Bounds on the pair-binding energy of an open chain of 12 sites in the attractive Hubbard model

The 12 sites have one orbital each, and the 11 bonds are 1–2–…–12. The Hamiltonian is H = −t Σ hᵢⱼ + U Σ nᵢ↑nᵢ↓, where hᵢⱼ = Σσ (c†ᵢσ cⱼσ + h.c.) hops along a bond. Here t = 1 and U = −8, so energies are in units of t.

E(N) is the lowest energy of this finite lattice model with N electrons and any spin. We bound Δ = E(8) + E(6) − 2E(7).

Bounds are rounded outwards (lower ones down, upper ones up). Differences and percentages come from the printed numbers.

The one-electron levels are ±1.942, ±1.771, ±1.497, ±1.136, ±0.709 and ±0.241, so seven free electrons leave an open shell, with one in the orbital at −1.136. Site by site, the frontier orbital is (0.32, 0.37, 0.09, −0.26, −0.39, −0.18, 0.18, 0.39, 0.26, −0.09, −0.37, −0.32) at −1.136.

energy | N = 6 | N = 7 | N = 8 | second difference
free electrons | −10.420 | −11.556 | −12.692 | 0.000
least interaction energy | −24 | −24 | −32 | −8
best determinant found (upper bounds) | −25.511 | −27.285 | −33.999 | −4.940
Lanczos vector (upper bounds) | −26.578 | −28.433 | −35.195 | −4.907

The Lanczos vectors have spins 0, 1/2 and 0. To prove Δ < 0, a lower bound on E(7) must exceed the mean of its neighbours' upper bounds, −30.8865. For each N we minimize ⟨H⟩ over moments for which ⟨A†B⟩ is a positive semidefinite matrix and ⟨A†(Σnᵢ − N)⟩ = 0, averaging over the symmetry (1↔12, 2↔11, 3↔10, 4↔9, 5↔8, 6↔7), and verify the dual solution in interval arithmetic. For N = 7 every multiplet has a member with total Sᶻ = ½, so that is fixed too. Rung 0 draws A and B from 1, cᵢσ, nᵢ, nᵢ↑nᵢ↓, cᵢ↑cᵢ↓ and the spins Sᵢ, and each later rung adds a family, all together with adjoints, spin-rotated images and i ↔ j.

rung | added | most moments | seconds | E(6) ≥ | E(7) ≥ | E(8) ≥ | Δ ≥ | Δ ≤
0 | – | 468 | 0.4 | −34.420 | −35.556 | −44.692 | −22.246 | 9.339
1 | nᵢ↓cᵢ↑ on the 12 sites | 672 | 0.9 | −27.192 | −30.230 | −35.908 | −6.234 | −1.313
2 | c†ⱼ↓cᵢ↑cᵢ↓ on the 11 bonds | 1322 | 3.9 | −27.062 | −29.796 | −35.794 | −5.990 | −2.181
3 | nᵢcⱼ↑ on the 11 bonds | 2352 | 12 | −26.720 | −28.937 | −35.410 | −5.264 | −3.899
4 | c†ᵢσ cⱼσ′ and cᵢσ cⱼσ′ on the 11 bonds | 3312 | 24 | −26.719 | −28.928 | −35.409 | −5.262 | −3.917
5 | c†ₖ↓cᵢ↑cᵢ↓ on the 10 pairs i, k two bonds apart | 4477 | 40 | −26.657 | −28.853 | −35.327 | −5.118 | −4.067

Rung 1 is the first to prove Δ < 0, so no chemical potential makes N = 7 the ground state. Moving one electron between two separate copies that hold 7 each lowers their total energy by 4.067 to 5.118. The last brackets on the three energies are 0.079, 0.420 and 0.132 wide, which makes that on Δ 1.051 wide, or 21% of the trial states' |Δ|.

Rung 3 gives these bounds when it is told less about the sector. With only the mean number fixed, it admits an equal mixture of 6 and 8 electrons, so no list of operators could prove Δ < 0.

rung 3 with | E(6) ≥ | E(7) ≥ | E(8) ≥ | Δ ≥ | Δ ≤
no condition on Sᶻ | −26.720 | −31.090 | −35.410 | −5.264 | 0.407
only ⟨Σnᵢ⟩ = N | −26.720 | −31.090 | −35.410 | −5.264 | 0.407

These are some of the last rung's uncertified moments, with the symmetry-averaged trial states' in brackets.

moment | N = 6 | N = 7 | N = 8
⟨n₁⟩ | 0.102 (0.104) | 0.126 (0.154) | 0.253 (0.250)
⟨n₂⟩ | 0.537 (0.600) | 0.582 (0.745) | 0.889 (1.017)
⟨n₃⟩ | 0.679 (0.758) | 0.731 (0.770) | 0.700 (0.662)
⟨n₄⟩ | 0.541 (0.473) | 0.695 (0.526) | 0.646 (0.543)
⟨n₅⟩ | 0.521 (0.411) | 0.682 (0.600) | 0.803 (0.915)
⟨n₆⟩ | 0.621 (0.655) | 0.684 (0.706) | 0.709 (0.613)
Σ⟨nᵢ↑nᵢ↓⟩ | 2.699 (2.711) | 2.733 (2.723) | 3.624 (3.642)

Around other electron numbers, rung 3 gives:

N | E(N) ≥ | E(N) ≤ | Δ ≥ | trial Δ | Δ ≤
3 | −11.031 | −10.857 | – | – | –
4 | −17.856 | −17.804 | 4.554 | 5.044 | 5.148
5 | −20.023 | −19.707 | −5.162 | −4.968 | −4.336
6 | −26.720 | −26.578 | 4.196 | 5.016 | 5.300
7 | −28.937 | −28.433 | −5.264 | −4.907 | −3.899
8 | −35.410 | −35.195 | 3.779 | 4.987 | 5.417
9 | −37.674 | −36.970 | −5.341 | −4.851 | −3.443
10 | −43.871 | −43.596 | 3.442 | 4.967 | 5.517
11 | −46.076 | −45.255 | – | – | –